Lattice gas on the star lattice, with a hard core, V₂, V₃, V₄ and V₅

The infinite star lattice has sites (0,−5), (−5,0), (5,0), (3,1), (1,3), (0,5), repeated with periods (4,4) and (−4,8), with metric R² = x² + xy + y². Each site has an occupation n = 0 or 1, and H = Σ V nᵢnⱼ, counting each pair once, with couplings labelled by symmetry class. No two particles may form a pair of class 1.

class | R² | example | pairs per site
1 | 3 | (5,0) to (3,1) | 1
2 | 4 | (3,1) to (1,3) | 1/2
3 | 13 | (5,0) to (1,3) | 2
4 | 25 | (5,0) to (0,5) | 1
5 | 27 | (7,0) to (1,3) | 1

Bound the least energy per site E₀ at each density θ from 0 to close packing, for (V₂, V₃, V₄, V₅) = (8, 2, 1, 1), (6, 3, 2, 2), (6, 1, −6, −4) and (12, 3, 1, 1).

With spatial averages θ = ⟨n⟩ and P = ⟨nᵢnⱼ⟩, the energy per site is E = (1/2)V₂P₂ + 2V₃P₃ + V₄P₄ + V₅P₅. An inequality that holds in every state of a small cluster can be averaged over all the cluster's symmetry images. That makes it a linear constraint on these moments in any configuration, periodic or not. Below, a, b, c, … are the values on a cluster's sites, in order, and brackets give the classes of their pairs. Coexisting domains of two structures attain the chord between their points (θ, E). Kanamori's method proves a chord to be E₀ by writing E minus the chord as a sum of nonnegative terms.

For (8, 2, 1, 1), E = 4P₂ + 4P₃ + P₄ + P₅. A search of periodic cells suggests these structures, with moments (θ, P₂, P₃, P₄, P₅):
I: the empty lattice; (0, 0, 0, 0, 0); E = 0
II: particles only where x + 2y ≡ 2 mod 6 (6-site cell); (1/6, 0, 0, 0, 0); E = 0
III: particles only where 7x + 2y ≡ 1, 17 mod 18 (18-site cell); (2/9, 0, 0, 0, 1/9); E = 1/9
IV: particles only where 4x − y ≡ 1, 4, 5, 16, 17, 31, 32, 43, 44, 47 mod 60 (30-site cell); (1/3, 0, 1/6, 0, 0); E = 2/3

Chord I–II is exact, as E = 4P₂ + 4P₃ + P₄ + P₅ ≥ 0.
On the 6-site cluster a (4,−3), b (4,−1), c (5,0), d (7,0), e (3,1), f (1,3) [bc, be, ce excluded; ab, cd, ef in class 2; ac, ae, bd, bf, cf, de in 3; ad, af, df in 5], the integer N = a+b+c+d+e+f has ⟨N⟩ = 6θ and ⟨N²⟩ = 6θ + 6P₂ + 12P₃ + 6P₅, so (N−1)(N−2) ≥ 0 gives L₁ = 1 − 6θ + 3P₂ + 6P₃ + 3P₅ ≥ 0.
Chord II–III is exact, as E − (2θ − 1/3) = (1/3)L₁ + 3P₂ + 2P₃ + P₄ ≥ 0.
On the 5-site cluster a (4,−1), b (5,0), c (7,0), d (3,1), e (1,3) [ab, ad, bd excluded; bc, de in 2; ac, ae, be, cd in 3; ce in 5], N = a+b+c+d+e has ⟨N⟩ = 5θ and ⟨N²⟩ = 5θ + 4P₂ + 8P₃ + 2P₅, so (N−1)(N−2) ≥ 0 gives L₂ = 1 − 5θ + 2P₂ + 4P₃ + P₅ ≥ 0.
Chord III–IV is exact, as E − (5θ − 1) = L₂ + 2P₂ + P₄ ≥ 0.
On (4,−1), (5,0), (3,1) [all pairs excluded], only one particle fits, so L₃ = 1 − 3θ ≥ 0.
Also 1/3 − θ = (1/3)L₃, so IV is close-packed.

So at chemical potential μ the ground state has θ = 1/6 for 0 < μ < 2 and θ = 2/9 for 2 < μ < 5. A linear program at fixed θ also bounds E₀, starting from the range that the one-site moment leaves each term alone (Fréchet's inequalities). The table gives its bound at the θ of II, III and IV as larger clusters are admitted, and the worst gap there, relative to |E| = 2/3 of IV.

θ | 1/6 | 2/9 | 1/3 | gap
each term alone (Fréchet) | 0 | 0 | 0 | 100%
plus L on ≤ 3 sites | 0 | 0 | 0 | 100%
plus L on ≤ 5 sites | 0 | 1/9 | 2/3 | 0
plus L on ≤ 6 sites | 0 | 1/9 | 2/3 | 0

For (6, 3, 2, 2), E = 3P₂ + 6P₃ + 2P₄ + 2P₅. The candidates are:
I: θ = 0, E = 0
II: θ = 1/6, E = 0
III: θ = 2/9, E = 2/9
V: particles only where x ≡ 0 mod 2 (6-site cell); (1/3, 1/3, 0, 0, 0); E = 1

Chord I–II is exact, as E = 3P₂ + 6P₃ + 2P₄ + 2P₅ ≥ 0.
Chord II–III is exact, as E − (4θ − 2/3) = (2/3)L₁ + P₂ + 2P₃ + 2P₄ ≥ 0.
Chord III–V is exact, as E − (7θ − 4/3) = (1/3)L₁ + L₂ + 2P₄ ≥ 0.
So θ = 1/6 for 0 < μ < 4 and θ = 2/9 for 4 < μ < 7. At θ = 1/3 the linear program's bound, with Fréchet's inequalities always kept, drops from 1 to 2/3 without L₂. No other single L matters there.

For (6, 1, −6, −4), E = 3P₂ + 2P₃ − 6P₄ − 4P₅. The candidates are:
I: θ = 0, E = 0
VI: particles only at (−1,−3), (4,−3), (7,0), (−4,3), (1,3), (1,8), with periods (8,8), (−8,16) (24-site cell); (1/4, 0, 0, 1/4, 1/4); E = −5/2
VII: particles only at (−1,−3), (4,−3), (−5,0), (7,0), (3,1), (−4,3), (1,3), (1,8), with periods (8,8), (−8,16) (24-site cell); (1/3, 1/6, 1/12, 1/4, 1/4); E = −11/6

On (7,0), (3,1), (1,3) [bc in 2; ab in 3; ac in 5], (a+b−c)(a+b−c−1) ≥ 0 gives L₄ = θ − P₂ + P₃ − P₅ ≥ 0.
On (5,0), (3,1), (0,5) [ab excluded; bc in 3; ac in 4], (a+b−c)(a+b−c−1) ≥ 0 gives L₅ = θ − P₃ − P₄ ≥ 0.
Chord I–VI is exact, as E + 10θ = 4L₄ + 6L₅ + 7P₂ + 4P₃ ≥ 0.
On a (4,−1), b (5,0), c (3,1), d (1,3) [ab, ac, bc excluded; cd in 2; ad, bd in 3], N = a+b+c+d has ⟨N⟩ = 4θ and ⟨N²⟩ = 4θ + 2P₂ + 4P₃, so (N−1)(N−2) ≥ 0 gives L₆ = 1 − 4θ + P₂ + 2P₃ ≥ 0.
On a (5,0), b (7,0), c (3,1), d (8,1), e (1,3), f (8,3), g (0,5), k (0,7), add these lines, whose means follow the arrows:
  2(a + c + f + k) + b + e → 10θ
  −(ab + ce) → −2P₂
  −(ae + bc) − 2(ad + cg) → −6P₃
  −2(ag + cd) → −4P₄
  −2(af + be + ck) → −6P₅
  2dg − 2fk → 0, in a further class 8′, with R² = 48
Over 108 allowed states the least sum is 0, so L₇ = 5θ − P₂ − 3P₃ − 2P₄ − 3P₅ ≥ 0.
Chord VI–VII is exact, as E − (8θ − 9/2) = (1/4)L₄ + (7/2)L₅ + (9/2)L₆ + (5/4)L₇ ≥ 0.
So θ = 1/4 for −10 < μ < 8.

For (12, 3, 1, 1), E = 6P₂ + 6P₃ + P₄ + P₅. The candidates are:
I: θ = 0, E = 0
II: θ = 1/6, E = 0
III: θ = 2/9, E = 1/9
VIII: particles only where 7x + y ≡ 1, 2, 10, 18, 19 mod 24 (36-site cell); (5/18, 0, 1/18, 0, 1/6); E = 1/2
IV: θ = 1/3, E = 1

Chord I–II is exact, as E = 6P₂ + 6P₃ + P₄ + P₅ ≥ 0.
Chord II–III is exact, as E − (2θ − 1/3) = (1/3)L₁ + 5P₂ + 4P₃ + P₄ ≥ 0.
On a (0,−5), b (1,−4), c (3,−4), d (−1,−3), e (4,−3), f (−3,−1), g (4,−1), k (−5,0), l (5,0), m (−4,1), o (3,1), p (−4,3), r (1,3), s (−3,4), t (−1,4), u (0,5), add:
  −(b + c + e + g + m + p + s + t) − 3(a + k + l + u) − 4(d + f + o + r) → −36θ
  4(df + or) + 2(bc + eg + mp + st) → 16P₂
  4(af + dk + lr + ou) + 2(ac + bf + cd + dm + el + eo + fp + gr + kp + ot + rs + su) − (be + cg + ms + pt) → 36P₃
  3(ak + lu) → 6P₄
  cf + dp + er + os − 2(bg + mt) → 0, in class 5
  am + bk + gu + lt − (ae + cl + ks + pu) → 0, in a further class 6, with R² = 28
  ap + ck + eu + ls − (ag + bl + kt + mu) → 0, in a further class 8, with R² = 48
Over 2,304 allowed states the least sum is −8, so L₈ = 4 − 18θ + 8P₂ + 18P₃ + 3P₄ ≥ 0.
Chord III–VIII is exact, as E − (7θ − 13/9) = L₂ + (1/9)L₈ + (28/9)P₂ + (2/3)P₄ ≥ 0.
Chord VIII–IV is exact, as E − (9θ − 2) = L₂ + L₆ + 3P₂ + P₄ ≥ 0.
So θ = 1/6 for 0 < μ < 2, θ = 2/9 for 2 < μ < 7 and θ = 5/18 for 7 < μ < 9. At θ = 1/3 the linear program's bound drops from 1 to 8/9 without L₆. No other single L matters there.

The searches whose results were kept took 0.5 s, with candidate clusters and inequalities already listed.